A dilute three-dimensional Bose gas with four repulsive steps

Spinless bosons fill space, with ħ = mass = 1 and a pair potential v(r) that is 100 up to r = 0.1, 25 up to r = 0.4, 16 up to r = 0.5, 4 up to r = 1 and 0 beyond. We bound the ground-state energy per particle, e, in the thermodynamic limit, at the densities n = 0.00005, n = 0.000001, n = 2×10⁻¹² and n = 5×10⁻²⁰.

Bounds on e are rounded outwards (lower ones down, upper ones up), and the gaps between them come from the printed numbers. Each k² is rounded down.

Solve ∇²f = vf outwards, with sinh(κr)/r and cosh(κr)/r, κ = √v: κ = 10 gives f′/f = 3.130 at r = 0.1, κ = 5 gives f′/f = 2.728 at r = 0.4, κ = 4 gives f′/f = 2.509 at r = 0.5 and κ = 2 gives f′/f = 1.2201 at r = 1. Matching 1 − a/r gives the scattering length a = 1.2201/2.2201 = 0.5496. Energies marked * are in units of the dilute limit, 2πna. The mean field would give e* ≤ 3.731.

Dyson's lemma. If −∇²f + vf = k²f has f > 0 and f′ ≥ 0 up to R, then integrating along rays in the other particles' Voronoi cells gives H ≥ k²X/2, where X counts the particles with a neighbour within R. The others form a packing, so their share is at most √2/(nR³) (Hales), and e ≥ k²(1 − share)/2.

From above, take such an f with f′(b) just above 0, scaled to 1 from b on. Its product over pairs has e = (n/2)∫g(v − ½∇²ln f) (Jackson–Feenberg). The bracket is nonnegative, and as f ≤ 1 the pair distribution obeys g ≤ f²/(1 − h)², with h = n∫(1 − f²). So e ≤ e₂/(1 − h)², where e₂ = (n/2)∫(f′² + vf²).

Quantity | n = 0.00005 | n = 0.000001 | n = 2×10⁻¹² | n = 5×10⁻²⁰
na³ | 8.30×10⁻⁶ | 1.66×10⁻⁷ | 3.32×10⁻¹³ | 8.30×10⁻²¹
R | 38 | 140 | 12000 | 4.1×10⁶
k² | 0.0000308 | 6.05×10⁻⁷ | 9.54×10⁻¹³ | 2.39×10⁻²⁰
packed share | 0.515 | 0.515 | 0.409 | 0.410
e* ≥ | 0.0432 | 0.0424 | 0.0408 | 0.0408
b | 15 | 50 | 4000 | 1.5×10⁶
h | 0.0158 | 0.00348 | 0.0000443 | 1.55×10⁻⁷
e₂* | 1.0457 | 1.01332 | 1.0002 | 1.0000
e* ≤ | 1.0796 | 1.0205 | 1.0003 | 1.0001

Cells (Lieb–Yngvason). In Neumann cells of side ℓ, keep a share η of the kinetic energy, with gap Δ = ηπ²/(2ℓ²), and turn the rest into UX, with U = (1 − η)k²/2. In the constant state |0⟩ of p particles, let q be the chance that a pair is within R, and q₀ ≤ 1 its value without walls. Then ⟨X⟩ ≥ x = p(q/q₀)(1 − (1 − q₀)^(p−1)), and counting pairs gives ⟨X²⟩/⟨X⟩ ≤ w = min(p, p(p − 1)q[2 + (p − 2)(4q₀ + (p − 3)q)]/x). Since X ≥ X|0⟩⟨0|X/⟨X⟩, the cell's energy Eₚ is at least the smaller root of E² − (Δ + Uw)E + ΔUx, and E₁ = 0. If Eₚ ≥ μp − c up to a p at which Eₚ ≥ μp, superadditivity extends that to all p, and e ≥ μ − c/(nℓ³). The tables show a few p, and their x, w and Eₚ* use unrounded inputs.

n = 0.00005: ℓ = 35, R = 15, k² = 0.000522 and η = 0.28 give Δ* = 6.53, U* = 1.09 and q = 0.1929. Take μ* = 0.3232.
p | 2 | 4 | 6
x | 0.3857 | 1.635 | 3.035
w | 2.000 | 4.000 | 6.000
Eₚ* | 0.3272 | 1.200 | 1.940
Eₚ* − μ*p | −0.3192 | −0.0928 | 0.0008
The worst of all p ≤ 6 is p = 1, so e* ≥ 0.3232 − 0.3232/2.14375, which certifies 0.172.

n = 0.000001: ℓ = 160, R = 44, k² = 0.0000197 and η = 0.35 give Δ* = 19.5, U* = 1.85 and q = 0.06261. Take μ* = 0.46335.
p | 2 | 3 | 9 | 15
x | 0.1252 | 0.3593 | 3.348 | 7.771
w | 2.000 | 2.455 | 9.000 | 15.00
Eₚ* | 0.19680 | 0.55296 | 3.7333 | 6.9720
Eₚ* − μ*p | −0.7299 | −0.83709 | −0.43685 | 0.02175
The worst of all p ≤ 15 is p = 3, so e* ≥ 0.46335 − 0.83709/4.096, which certifies 0.258.

n = 2×10⁻¹²: ℓ = 21000, R = 2300, k² = 1.35×10⁻¹⁰ and η = 0.11 give Δ* = 178, U* = 8.70 and q = 0.004850. Take μ* = 1.2424.
p | 2 | 9 | 19 | 37 | 54
x | 0.009700 | 0.3426 | 1.583 | 5.875 | 12.07
w | 2.000 | 2.404 | 3.869 | 9.393 | 18.41
Eₚ* | 0.076904 | 2.7036 | 12.299 | 41.748 | 69.617
Eₚ* − μ*p | −2.407896 | −8.478 | −11.3066 | −4.2208 | 2.5274
The worst of all p ≤ 54 is p = 19, so e* ≥ 1.2424 − 11.3066/18.522, which certifies 0.631.

n = 5×10⁻²⁰: ℓ = 1.4×10⁷, R = 480000, k² = 1.49×10⁻¹⁷ and η = 0.027 give Δ* = 3940, U* = 42.0 and q = 0.0001624. Take μ* = 1.767.
p | 2 | 68 | 136 | 348 | 560
x | 0.0003248 | 0.7357 | 2.948 | 19.05 | 48.51
w | 2.000 | 2.757 | 5.041 | 22.26 | 55.38
Eₚ* | 0.01335 | 30.23 | 121.0 | 767.1 | 1795
Eₚ* − μ*p | −3.52065 | −89.926 | −119.312 | 152.184 | 805.48
The worst of all p ≤ 560 is p = 136, so e* ≥ 1.767 − 119.312/137.2, which certifies 0.897.

Result | n = 0.00005 | n = 0.000001 | n = 2×10⁻¹² | n = 5×10⁻²⁰
e* ≥, cells reoptimized for Temple's Ux(Δ − Uw)/(Δ − Ux) | 0.152 | 0.233 | 0.623 | 0.896
best gap/upper bound | 84% | 75% | 37% | 10%